Ground-state bootstrap of a soft mode with two components

On the whole of ℝ², with ħ = 1, H = ½(p_x² + p_y²) + V and
  V = −(x² + y²) − 0.25(x² + y²)² + 0.5x²y² + 0.5(x² + y²)³ + 0.5(x³ − 3xy²).
Bound the ground energy E₀ on both sides.

Bounds, including derived ones, are rounded outwards (lower ones down, upper ones up). Widths, growth factors and percentages come from the printed numbers, and keep two significant digits.

Expanded, V = 0.5x⁶ + 1.5x⁴y² + 1.5x²y⁴ + 0.5y⁶ − 0.25x⁴ − 0.25y⁴ + 0.5x³ − 1.5xy² − x² − y². The ground state is invariant under y → −y. The partial derivatives of V are
  V_x = 3x⁵ + 6x³y² + 3xy⁴ − x³ + 1.5x² − 1.5y² − 2x
  V_y = 3x⁴y + 6x²y³ + 3y⁵ − y³ − 3xy − 2y
Stationarity, ⟨[H, O]⟩ = 0, gives
  O = xp_x: ⟨p_x²⟩ = 3⟨x⁶⟩ + 6⟨x⁴y²⟩ + 3⟨x²y⁴⟩ − ⟨x⁴⟩ + 1.5⟨x³⟩ − 1.5⟨xy²⟩ − 2⟨x²⟩
  O = yp_y: ⟨p_y²⟩ = 3⟨x⁴y²⟩ + 6⟨x²y⁴⟩ + 3⟨y⁶⟩ − ⟨y⁴⟩ − 3⟨xy²⟩ − 2⟨y²⟩
  O = p_x: 3⟨x⁵⟩ + 6⟨x³y²⟩ + 3⟨xy⁴⟩ − ⟨x³⟩ + 1.5⟨x²⟩ − 1.5⟨y²⟩ − 2⟨x⟩ = 0
So E₀ = ⟨ε⟩, with ε = 2x⁶ + 6x⁴y² + 6x²y⁴ + 2y⁶ − 0.75x⁴ − 0.75y⁴ + 1.25x³ − 3.75xy² − 2x² − 2y².

Every state has ⟨O†O⟩ ≥ 0, and the ground state also has ⟨O†[H, O]⟩ ≥ 0, as O cannot lower its energy. For O = ∂_x + W, with a polynomial W, these are ⟨P⟩ ≥ 0 and ⟨N⟩ ≥ 0, where
  P = xV_x + W² − W_x, N = ½V_xx − 2WV_x + 0.5|∇W|², and likewise in the other variables.

From below:
  O = ∂_x + 0.01 + 0.37x + 0.3x² − 0.25y² + 0.77x³ + 0.9xy²: P₁ = 3.5929x⁶ + 7.386x⁴y² + 3.81x²y⁴ + 0.462x⁵ + 0.155x³y² − 0.45xy⁴ − 0.3402x⁴ + 0.516x²y² + 0.0625y⁴ + 1.7374x³ − 1.667xy² − 4.1671x² − 0.905y² − 0.5926x − 0.3699
  O = ∂_y + 0.41y − 0.64xy + 0.84x²y + 0.76y³: P₂ = 3.7056x⁴y² + 7.2768x²y⁴ + 3.5776y⁶ − 1.0752x³y² − 0.9728xy⁴ + 1.0984x²y² − 0.3768y⁴ − 3.5248xy² − 0.84x² − 4.1119y² + 0.64x − 0.41
  ε − 0.5P₁ − 0.5P₂ = 0.20355x⁶ + 0.4542x⁴y² + 0.4566x²y⁴ + 0.2112y⁶ − 0.231x⁵ + 0.4601x³y² + 0.7114xy⁴ − 0.5799x⁴ − 0.8072x²y² − 0.59285y⁴ + 0.3813x³ − 1.1541xy² + 0.50355x² + 0.50845y² − 0.0237x + 0.38995
This equals 0.345 + Σ vᵀGv, where the positive pivots of G's Gaussian elimination show that it is a sum of squares:
  v = (xy², x³, y², x², x, 1), G = [0.1634, 0.141, 0.1122, −0.0514, −0.2612, −0.02589; 0.141, 0.20355, 0.08605, −0.1155, −0.3338, 0.01686; 0.1122, 0.08605, 0.08435, −0.027, −0.15946, −0.029025; −0.0514, −0.1155, −0.027, 0.0877, 0.17379, −0.0335; −0.2612, −0.3338, −0.15946, 0.17379, 0.57055, −0.01185; −0.02589, 0.01686, −0.029025, −0.0335, −0.01185, 0.04495], pivots ≈ 0.16, 0.082, 0.0059, 0.0095, 0.0038, 0.0054
  v = (y³, x²y, xy, y), G = [0.2112, 0.1466, 0.2435, −0.3386; 0.1466, 0.1722, 0.1954, −0.2667; 0.2435, 0.1954, 0.3026, −0.3917; −0.3386, −0.2667, −0.3917, 0.5665], pivots ≈ 0.21, 0.070, 0.012, 1.3×10⁻⁴
Hence E₀ ≥ 0.345.

From above:
  O = ∂_x + 3.4x − 0.1y²: N₃ = 0.6x⁵y² + 1.2x³y⁴ + 0.6xy⁶ − 20.4x⁶ − 40.8x⁴y² − 20.4x²y⁴ − 0.2x³y² + 14.3x⁴ + 9.3x²y² + 1.2y⁴ − 10.2x³ + 9.8xy² + 12.1x² + 0.02y² + 1.5x + 4.78
  O = ∂_y + 3.3y + 0.1xy: N₄ = −0.6x⁵y² − 1.2x³y⁴ − 0.6xy⁶ − 19.8x⁴y² − 39.6x²y⁴ − 19.8y⁶ + 0.2xy⁴ + 1.5x⁴ + 9.6x²y² + 14.1y⁴ + 20.2xy² + 0.005x² + 11.705y² − 1.17x + 4.445
  −ε − 0.12N₃ − 0.12N₄ = 0.448x⁶ + 1.272x⁴y² + 1.2x²y⁴ + 0.376y⁶ + 0.024x³y² − 0.024xy⁴ − 1.146x⁴ − 2.268x²y² − 1.086y⁴ − 0.026x³ + 0.15xy² + 0.5474x² + 0.593y² − 0.0396x − 1.107
This equals −1.5 + Σ vᵀGv:
  v = (xy², x³, y², x², x, 1), G = [0.446, 0.3741, −0.012, 0.02368, −0.603, 0.0493; 0.3741, 0.448, −0.01168, 0, −0.6594, −0.0003; −0.012, −0.01168, 0.1332, 0.1369, 0.0257, −0.2105; 0.02368, 0, 0.1369, 0.1728, −0.0127, −0.2279; −0.603, −0.6594, 0.0257, −0.0127, 1.0032, −0.0198; 0.0493, −0.0003, −0.2105, −0.2279, −0.0198, 0.393], pivots ≈ 0.45, 0.13, 0.13, 0.027, 0.0069, 0.028
  v = (y³, x²y, y), G = [0.376, 0.377, −0.6096; 0.377, 0.5238, −0.6679; −0.6096, −0.6679, 1.014], pivots ≈ 0.38, 0.15, 0.0036
Hence E₀ ≤ 1.5.

Give weight 1 to x and y and weight 3 to each momentum. Both conditions, for all O up to a total weight, and stationarity, for products of two such O, form a semidefinite program in the moments. Its least and greatest ⟨H⟩ bound E₀, and its duals are checked exactly. The width between the bounds is relative to the zero-point energy, E₀ − min V ≈ 1.92.

constraints | free moments | lower | upper | width | seconds
⟨V⟩ with position moments only | 15 | −1.3653 | none | — | 0.02
weight 3, without ⟨O†[H, O]⟩ ≥ 0 | 14 | 0.38 | none | — | 0.03
weight 3 (12 operators) | 19 | 0.38 | 1.23 | 0.44 | 0.06
weight 4 (21 operators) | 34 | 0.502 | 0.613 | 0.058 | 0.1
weight 5 (33 operators) | 52 | 0.5443 | 0.572 | 0.014 | 0.3
weight 6 (51 operators) | 70 | 0.54961 | 0.55004 | 2.2×10⁻⁴ | 1
weight 7 (75 operators) | 97 | 0.54978321 | 0.54978460 | 7.2×10⁻⁷ | 4
weight 8 (105 operators) | 130 | 0.54978369 | 0.54978370 | 5.2×10⁻⁹ | 12

Trial states give E₀ ≤ 0.619 (Hartree product) and E₀ ≤ 0.54978372 (44 oscillator states a variable). The bootstrap's upper bound passes the first at weight 4.

With constraints left out at weight 6, each bound's distance from the opposite end of the best interval, [0.54978369, 0.54978370], grows by the factor in brackets:

restriction | lower | upper
no O above weight 3 mixes variables | 0.536 (×79) | 0.87 (×1200)
⟨O†O⟩ only without momenta | 0.18 (×2100) | 0.77 (×860)
⟨O†[H, O]⟩ ≥ 0 only to weight 5, stationarity kept | 0.54923 (×3.2) | 0.55047 (×2.7)
⟨O†O⟩ only to weight 5 | 0.54912 (×3.8) | 0.562 (×48)
no O of weight 6 acts on x | 0.5470 (×16) | 0.563 (×52)

The same constraints bound other means. The further columns are uncertified.

mean of | certified at weight 6 | a loose optimum at weight 3, without ⟨O†[H, O]⟩ ≥ 0 | Hartree product state
x | [−0.0084, −0.0070] | −0.028 | 0.049
x² | [0.35703, 0.35758] | 0.41 | 0.33
y² | [0.35509, 0.35564] | 0.41 | 0.34
x²y² | [0.10261, 0.10277] | 0.12 | 0.11
x⁴ | [0.31898, 0.31961] | 0.41 | 0.27
p_x² | [0.82722, 0.82792] | 0.84 | 0.85

O = y + 0.16xy − 0.13x²y − 0.12y³ has zero mean, ⟨O[H, O]⟩ ≤ 0.3634 and ⟨O²⟩ ≥ 0.2711, so E₁ − E₀ ≤ 1.341 (diagonalization gives 1.324). A Gaussian with variances 0.29 and 0.29 gives E₀ ≤ 0.742, above the best upper bound by 10% of the zero-point energy. The harmonic approximation min V + ½Σω, with min V ≈ −1.365 and ω ≈ 2.53, 3.96, gives 1.88, which is provably too high.